A moment bootstrap for the Hubbard model with exchange on the square bilayer at n = 7/8

Spin-½ electrons move on an infinite two-dimensional lattice with sites A and B in each cell. Each cell's bonds, with the far end's cell offset in brackets, are of two types:
  α: A–A(1,0), B–B(1,0), A–A(0,1), B–B(0,1), with t = 1, J = 0.4
  β (between the layers): A–B, with t = 0.5, J = 0.1
Each site has five bonds.

  H = Σ_bonds [−t T_ij + J S_i·S_j] + Σ_sites U d_i,

with T_ij = Σ_σ (c†_iσ c_jσ + h.c.), n_i = n_i↑ + n_i↓, d_i = n_i↑ n_i↓ and S_i the spin at i. Here U = 12. There are n = 7/8 electrons per site, or 7/4 per cell, and e is the ground-state energy per site. Which families of operators raise the lower bound on e most?

Bounds on e are rounded outwards (lower ones down, upper ones up). Gaps and percentages come from the rounded bounds.

For any operators O_a, the matrix ⟨O_a† O_b⟩ is positive semidefinite. The expectation values (moments) of a ground state averaged over the symmetries of H obey this. So the least energy of all symmetric moments that do, and that have the given density, is a lower bound, which a sum of squares certifies. Sites are named by position, so B10 is site B of cell (1,0). The equation of motion
  [c↑(A11), H] = −[c↑(A01) + c↑(A10) + c↑(A12) + c↑(A21)] + 12 n↓(A11) c↑(A11) − 0.5 c↑(B11) + 0.2([S(A01) + S(A10) + S(A12) + S(A21)]·σ c(A11))↑ + 0.05(S(B11)·σ c(A11))↑
suggests which O to try, with σ the Pauli matrices.

Positive density matrices on single bonds, kept throughout, give e ≥ −2.7452. At that optimum the amplitudes g = ⟨c†_i↑ c_j↑⟩ around a site have Σg² = 5 × 0.3643² ≈ 0.664, above Pauli's limit ⟨n↑⟩(1 − ⟨n↑⟩) = 0.438 × 0.562 ≈ 0.246. Operators are taken from windows: those of radius 0 to 2, counted in bonds, around the sites A00 A01 hold 2, 10 and 26 sites. Taking as O every c_i and c†_i in the largest window gives −2.0933. That optimum has Σg² = 4 × 0.2054² + 0.1548² ≈ 0.193. The site is empty, spin up, spin down or doubly occupied with probabilities 0.139, 0.4235, 0.4235 and 0.014, for which Cauchy–Schwarz allows 0.4235(√0.139 + √0.014)² ≈ 0.102, so no state has these moments. Adding b_iσ = (2n_i,−σ − 1)c_iσ gives −1.4302. With windows of radius 0, 1 and 2 this bound is −2.7452, −1.4759 and −1.4302.

Upper bounds come from trial states. Uncorrelated sites, filled at random so as to minimize just the on-site terms, have energy 0. A Hartree–Fock state in a tripled cell (local spins up to 0.41, hardly any net spin) gives e ≤ −0.5686. Separate strips holding 4/5 of the bonds, in matrix-product states of bond dimension 120, give e ≤ −0.6746. A gap is the distance from a lower bound to −0.6746, relative to the energy 0.6746 gained over the uncorrelated sites.

Each round now tries every remaining family and keeps the best. One-site operators fill the window of radius 2, and the others that of radius 1, which has 12 bonds. Here a pair i, j is a bond; a triple i, j, k is any three connected sites; l is two bonds from i; ñ_i = n_i − 1. Adjoints and all spin components are included. The 4-site ρ is the density matrix of the sites A00 B00 A01 B01. A ground state also has ⟨[H, O]⟩ = 0, which is tried for number-conserving O of low degree whose equation needs no new moments. Each entry is the rise of the rounded lower bound, in percent of the distance 0.7556 from −1.4302 to the upper bound, and 0 stands for anything under 0.05.
family | new moments at first | round 1 | round 2 | round 3 | round 4 | round 5 | round 6
{n_i, n_i², S_i, c†_i c_j} | 186 | 11.7 | 0 | 0 | 0 | 0 | 0
{c_i c_i, c_i c_j} | 68 | 0 | 0 | 0 | 0 | 0 | 0
ñ_i c_j | 125 | 0.8 | 1.5 | 0.9 | kept | kept | kept
S_i c_j | 157 | 41.8 | kept | kept | kept | kept | kept
c†_i c_j c_j | 125 | 0.3 | 0.7 | 0.3 | 0.3 | 0.4 | kept
S_i S_j | 38 | 21.8 | 0 | 0 | 0 | 0 | 0
S_i b_j | 157 | 32.2 | 5.5 | kept | kept | kept | kept
c_i c_j c_k | 401 | 0 | 0 | 0 | 1.1 | kept | kept
c_i c_l | 79 | 0 | 0 | 0 | 0.1 | 0 | 0
4-site ρ | 275 | 6.7 | 0.5 | 0.6 | 0.6 | 0.4 | 0.4
⟨[H, O]⟩ = 0 | 0 | no equations | no equations | no equations | no equations | no equations | 0.2
Once ñ_i c_j is in, the gain from c_i c_j c_k grows from 0% to 1.1%. Most of what S_i b_j offered in round 1 is also supplied by S_i c_j. Most of what S_i S_j offered in round 1 is also supplied by S_i c_j.

In the ladder each row adds to those above it. The last columns are some uncertified means at one optimum. Sums and limits use their unrounded values.
added | moments | largest matrix | seconds for this solve alone | lower bound | gap | d_i | T_ij on α | S_i·S_j on α | T_ij on β | S_i·S_j on β | Σg² | its Cauchy–Schwarz limit
bonds only | 18 | 4 | <0.1 | −2.7452 | 307% | 0.076 | 1.457 | −0.448 | 1.457 | −0.448 | 0.664 | 0.190
c_i | 36 | 26 | <0.1 | −2.0933 | 210% | 0.014 | 0.822 | −0.541 | 0.619 | −0.635 | 0.193 | 0.102
b_i | 72 | 52 | 0.1 | −1.4302 | 112% | 0.019 | 0.566 | −0.518 | 0.331 | −0.508 | 0.087 | 0.111
S_i c_j | 229 | 76 | 0.3 | −1.1145 | 65% | 0.020 | 0.536 | −0.263 | 0.281 | −0.165 | 0.077 | 0.115
S_i b_j | 472 | 100 | 0.9 | −1.0730 | 59% | 0.024 | 0.532 | −0.257 | 0.313 | −0.166 | 0.077 | 0.120
ñ_i c_j | 701 | 124 | 2 | −1.0664 | 58% | 0.023 | 0.529 | −0.256 | 0.310 | −0.168 | 0.076 | 0.120
c_i c_j c_k | 1010 | 124 | 3 | −1.0581 | 57% | 0.024 | 0.532 | −0.243 | 0.311 | −0.132 | 0.077 | 0.120
c†_i c_j c_j | 1288 | 148 | 3 | −1.0548 | 56% | 0.024 | 0.531 | −0.241 | 0.313 | −0.128 | 0.076 | 0.120
4-site ρ | 1472 | 148 | 5 | −1.0514 | 56% | 0.024 | 0.531 | −0.241 | 0.305 | −0.092 | 0.076 | 0.120
all the others at once | 1823 | 148 | 7 | −1.0496 | 56% | 0.025 | 0.539 | −0.240 | 0.309 | −0.092 | 0.079 | 0.123
A spin with five neighbours has Σ_j S_i·S_j ≥ −1.75. In the row 'b_i', a site holds a spin with probability 0.838, which allows −1.467, yet the sum is −2.579. The later rows respect this to 0.01.

From the bound −1.0514 after round 6, leaving out c_i costs 0.2323; b_i costs 0.2074; S_i c_j costs 0.1138; S_i b_j costs 0.0327; ñ_i c_j costs 0.0142; c_i c_j c_k costs 0.0077; c†_i c_j c_j costs 0.0036; 4-site ρ costs 0.0034.

The gap 0.3750 of the best bound splits among the terms of H by the difference of their uncertified means:
term | coefficient per site | mean in the bound | in the best trial state | part of the gap
d_i | 12 | 0.02526 | 0.01522 | −0.120
T_ij on α bonds | −2 | 0.53926 | 0.32350 | 0.432
S_i·S_j on α bonds | 0.8 | −0.24025 | −0.19133 | 0.039
T_ij on β bonds | −0.25 | 0.30938 | 0.22756 | 0.020
S_i·S_j on β bonds | 0.05 | −0.09200 | −0.00814 | 0.004

Result: −1.0496 ≤ e ≤ −0.6746, a gap of 56%. The best mean-field energy found, −0.5686, is too high by 0.1060 to 0.4810.